13 to 41 fermions held together by softened gravity

N identical fermions move in the three-dimensional continuum at zero total momentum, with H = Σpᵢ²/2m + Σv(rᵢⱼ) over all pairs and v(r) = −erf(r)/r. Units are ħ = m = 1. They have four spin states. Bound the bottom E of the spectrum when these hold 4 + 4 + 3 + 2, 6 + 6 + 3 + 1 or 13 + 13 + 11 + 4 particles.

Bounds are rounded outwards (lower ones down, upper ones up), with each boson energy in the summary rounded up. Gaps come from the printed numbers.

Pairs. At zero total momentum H is the sum over pairs of ap² + v with a = 2/N (Hall–Post), so an even pair is above that operator's lowest even level, and an odd pair above its lowest odd one (0 if there is none). Even pairs outnumber odd ones by at most Σ(column − row) over the Young diagram whose columns are the spin populations.
Stars. H is also half the sum, over each choice of a central particle, of the others moving independently around it in ap² + v with a = 1/(N − 1) (Lévy-Leblond). They must fill its levels by Pauli's rule. Let Fₙ be the sum of the lowest n states; labels such as 1p count the levels within a partial wave. A spin state with n particles then contributes [(N − n)Fₙ + nFₙ₋₁]/2.
Upper bounds come from determinants of oscillator orbitals, the lowest being exp(−r²/2s), filled in the order x, y, z, xx, xy, xz, yy, …. With Q quanta, their internal kinetic energy is (Q + (3/2)(N − 1))/2s, and their potential energy is a sum of Talmi integrals Iₖ, the means of v in the densities r²ᵏ exp(−r²/2s). As v is concave in r², any tangent α + λr² lies above it, and that solvable problem bounds E from the same side (envelope theory).

N = 4 + 4 + 3 + 2. At a = 2/13 the even and odd levels are at least −0.5739 and −0.3259. The diagram gives 0, so at least 39 of the 78 pairs are odd, and E ≥ 39 × (−0.5739) + 39 × (−0.3259) ≥ −35.10. At a = 1/12 the lowest states are at or above −0.6893 (1s) and −0.4632 (1p ×3), so E ≥ 9 F₄ + 9 F₃ + 7 F₂ + F₁ = 9 × (−2.0789) + 9 × (−1.6157) + 7 × (−1.1525) + 1 × (−0.6893) ≥ −42.01. The determinant has Q = 9 and ⟨H⟩ = 13.5/s + (127/4)I₀ + 34I₁ + (49/4)I₂. At s = 0.787, I₀, I₁, … ≈ −0.703316, −0.559957, −0.469196, so ⟨H⟩ ≈ 17.154 − 47.116 and E ≤ −29.96. The tangent at r = 1.75 has α ≈ −0.81933 and λ ≈ 0.083435, so E ≤ 78α + 27√(26λ) ≤ −24.14.

N = 6 + 6 + 3 + 1. At a = 1/8 the even and odd levels are at least −0.6146 and −0.3717. The diagram gives −18, so at least 69 of the 120 pairs are odd, and E ≥ 51 × (−0.6146) + 69 × (−0.3717) ≥ −57.00. At a = 1/15 the lowest states are at or above −0.7272 (1s), −0.5131 (1p ×3), −0.3894 (2s) and −0.3453 (1d ×5), so E ≥ 10 F₆ + 6 F₅ + 6.5 F₃ + 1.5 F₂ + 7.5 F₁ = 10 × (−3.0012) + 6 × (−2.6559) + 6.5 × (−1.7534) + 1.5 × (−1.2403) + 7.5 × (−0.7272) ≥ −64.66. The determinant has Q = 16 and ⟨H⟩ = 19.25/s + (2449/64)I₀ + (917/16)I₁ + (183/32)I₂ + (249/16)I₃ + (201/64)I₄. At s = 0.733, I₀, I₁, … ≈ −0.71855, −0.57616, −0.48456, −0.42218, −0.37743, so ⟨H⟩ ≈ 26.26 − 71.04 and E ≤ −44.78. The tangent at r = 1.81 has α ≈ −0.79874 and λ ≈ 0.076932, so E ≤ 120α + 38.5√(32λ) ≤ −35.44.

N = 13 + 13 + 11 + 4. At a = 2/41 the even and odd levels are at least −0.7763 and −0.5804. The diagram gives −170, so at least 495 of the 820 pairs are odd, and E ≥ 325 × (−0.7763) + 495 × (−0.5804) ≥ −539.6. At a = 1/40 the lowest states are at or above −0.8655 (1s), −0.7098 (1p ×3), −0.5912 (2s), −0.5709 (1d ×5) and −0.4814 (2p ×3), so E ≥ 28 F₁₃ + 13 F₁₂ + 15 F₁₁ + 5.5 F₁₀ + 18.5 F₄ + 2 F₃ = 28 × (−7.8848) + 13 × (−7.4034) + 15 × (−6.9220) + 5.5 × (−6.4406) + 18.5 × (−2.9949) + 2 × (−2.2851) ≥ −516.3. The determinant has Q = 69 and ⟨H⟩ = 64.5/s + ⟨V⟩. At s = 0.358, ⟨H⟩ ≈ 180.2 − 573.2 and E ≤ −393.0. The tangent at r = 1.39 has α ≈ −0.9442 and λ ≈ 0.1347, so E ≤ 820α + 129√(82λ) ≤ −345.5.

Summary. The first bound puts every pair in the even level. The gap is between the best lower bound and the upper one, relative to the size of the lower bound.
N | no Pauli rule | parity | stars | upper bound | gap
4 + 4 + 3 + 2 | −44.77 | −35.10 | −42.01 | −29.96 | 15% (parity)
6 + 6 + 3 + 1 | −73.76 | −57.00 | −64.66 | −44.78 | 21% (parity)
13 + 13 + 11 + 4 | −636.6 | −539.6 | −516.3 | −393.0 | 24% (stars)
Subtracting the energy of a Gaussian state of as many bosons proves that antisymmetry costs at least −35.10 + 44.37 = 9.27 for N = 13, −57.00 + 73.28 = 16.28 for N = 16 and −516.3 + 635.5 = 119.2 for N = 41.